Replacing the long-range repulsion in a C₁₀H₁₀ non-Kekulé diradical with one square by a short-range lower bound

The molecule is C₁₀H₁₀, with the SMILES [CH2]C=C(C([CH2])=C)C1=CC=C1. Its 10 carbons, numbered in that order, have one π orbital each, and the 10 bonds are 1–2–3–4–5, 7–8–9–10, 3–7, 4–6 and 7–10. The Hamiltonian is H = −t Σ hᵢⱼ + U Σ nᵢ↑nᵢ↓ + Σ Vᵢⱼ(nᵢ − 1)(nⱼ − 1), where hᵢⱼ = Σσ (c†ᵢσ cⱼσ + h.c.) hops along a bond. Here t = 2.4 eV and U = 11.26 eV. The geometry is idealized as flat, with bonds of 1.4 Å, regular rings, radial bonds from the rings and 120° angles in the chains; 1–2–3–4, 2–3–4–6 and 2–3–7–8 are trans. The last sum has each pair of atoms once. At r Å apart, Vᵢⱼ is Ohno's form U/√(1 + (Ur/14.4)²) rounded to 0.01 eV, which at the shortest distances gives 7.59 eV at 1.40 Å, 6.11 eV at 1.98 Å and 5.25 eV at 2.425 Å.

E₀ is the lowest energy of this finite Pariser–Parr–Pople model with 10 π electrons. How much of the repulsion can a short-range model keep, while staying below it as an operator?

Bounds are rounded outwards (lower ones down, upper ones up), and the uniform repulsion W is rounded down. Errors come from the printed numbers.

Up to one-body terms the repulsion is ½Σᵢⱼ Vᵢⱼnᵢnⱼ, with Vᵢᵢ = U. Some of its rows are:
atom 1: 11.26, 7.59, 5.25, 3.67, 3.28, 2.87, 4.68, 3.30, 3.31, 4.70
atom 2: 7.59, 11.26, 7.59, 5.25, 4.68, 3.67, 5.25, 3.60, 3.24, 4.30
atom 3: 5.25, 7.59, 11.26, 7.59, 5.25, 5.25, 7.59, 4.99, 3.98, 4.99
atom 4: 3.67, 5.25, 7.59, 11.26, 7.59, 7.59, 5.25, 4.30, 3.24, 3.60
atom 5: 3.28, 4.68, 5.25, 7.59, 11.26, 5.25, 3.67, 3.08, 2.50, 2.79
atom 6: 2.87, 3.67, 5.25, 7.59, 5.25, 11.26, 4.68, 4.70, 3.31, 3.30
atom 7: 4.68, 5.25, 7.59, 5.25, 3.67, 4.68, 11.26, 7.59, 6.11, 7.59
atom 8: 3.30, 3.60, 4.99, 4.30, 3.08, 4.70, 7.59, 11.26, 7.59, 6.11

Put xᵢ = nᵢ − 1, so that Σxᵢ = 0; all eigenvalues below are on such neutral vectors. If V − W is positive semidefinite on them, dropping ½x·(V − W)x can only lower the energy. This is Onsager's argument, and it leaves the repulsion W and a one-body potential. The simpler model's ground state, tried in the full H, also gives an upper bound. A uniform on-site W can be as large as V's least eigenvalue, 1.711 eV, whose charge pattern is (0.07, −0.28, 0.58, −0.39, 0.13, 0.10, −0.51, 0.24, −0.18, 0.24). With W = 1.71 eV, the dropped term's mean in H's numerical ground state is spread over V's eigenvectors as follows.

eigenvalue v | ⟨x²⟩ along it | ½(v − 1.71)⟨x²⟩
1.711 | 0.6445 | 0.0003
2.213 | 0.4823 | 0.121
2.899 | 0.5828 | 0.346
3.896 | 0.4568 | 0.499
4.760 | 0.3105 | 0.474
5.857 | 0.2561 | 0.531
6.761 | 0.2462 | 0.622
12.173 | 0.0719 | 0.376
16.410 | 0.0720 | 0.529

A small semidefinite program then chooses, for each of three ranges, a W that is positive semidefinite on neutral vectors and makes that mean nearly least, and V − W ⪰ 0 is checked exactly after rounding. The table has each entry where some W isn't 0.

atom or pair | V | W on-site | W up to one bond | W up to two bonds
1 | 11.26 | 4.84 | 6.43 | 6.05
2 | 11.26 | 1.27 | 5.61 | 5.61
3 | 11.26 | 1.81 | 3.75 | 5.65
4 | 11.26 | 0.77 | 4.81 | 6.27
5 | 11.26 | 5.31 | 4.96 | 6.21
6 | 11.26 | 5.21 | 4.93 | 5.92
7 | 11.26 | 1.01 | 3.34 | 5.79
8 | 11.26 | 2.10 | 4.33 | 6.70
9 | 11.26 | 2.44 | 5.17 | 8.48
10 | 11.26 | 2.30 | 4.19 | 6.67
1–2 | 7.59 | 0 | 2.98 | 2.63
2–3 | 7.59 | 0 | 1.36 | 2.37
3–4 | 7.59 | 0 | 1.27 | 2.56
3–7 | 7.59 | 0 | 0.98 | 2.17
4–5 | 7.59 | 0 | 1.65 | 3.01
4–6 | 7.59 | 0 | 1.99 | 2.77
7–8 | 7.59 | 0 | 0.66 | 2.80
7–10 | 7.59 | 0 | 0.90 | 2.79
8–9 | 7.59 | 0 | 1.49 | 4.32
9–10 | 7.59 | 0 | 1.29 | 4.16
1–3 | 5.25 | 0 | 0 | 0.39
2–4 | 5.25 | 0 | 0 | 0.60
2–7 | 5.25 | 0 | 0 | 0.57
3–5 | 5.25 | 0 | 0 | 0.83
3–6 | 5.25 | 0 | 0 | 0.48
3–8 | 4.99 | 0 | 0 | 0.28
3–10 | 4.99 | 0 | 0 | 0.24
4–7 | 5.25 | 0 | 0 | 0.59
5–6 | 5.25 | 0 | 0 | 1.31
7–9 | 6.11 | 0 | 0 | 2.11
8–10 | 6.11 | 0 | 0 | 2.41

Each interacting model's energy is certified by Barta's inequality in Lieb's cone of spin-reflection-positive states, in about 0.2 s. The best determinant found, with Sᶻ = 1, gives −18.342 eV, which is 1.056 eV above the last row's upper bound. Errors are measured from that bound, as shares of this correlation energy.

W | largest eigenvalue of V − W | dropped term's mean in H's state | Σ⟨nᵢ↑nᵢ↓⟩ in the simpler model | E₀ ≥ | E₀ ≤ | lower bound's error
none (Hartree) | 16.41 | 6.169 | degenerate | −27.205 | – | 739%
uniform on-site | 14.70 | 3.498 | 1.97 | −23.596 | −18.515 | 398%
on-site | 13.93 | 2.366 | 1.80 | −22.188 | −18.860 | 264%
up to one bond | 9.42 | 1.135 | 1.70 | −20.645 | −19.270 | 118%
up to two bonds | 3.98 | 0.594 | 1.63 | −20.027 | −19.360 | 60%
all of V | 0.00 | 0.000 | 1.56 | −19.399 | −19.398 | –

Cutting V off in the fluctuations x, while keeping the one-body potential, isn't safe. Taking U alone or U and the bonds' Vᵢⱼ as W leaves least eigenvalues of −9.55 and −10.06 eV in V − W, and gives energies of about −11.464 and −25.132 eV, the first of which is above E₀.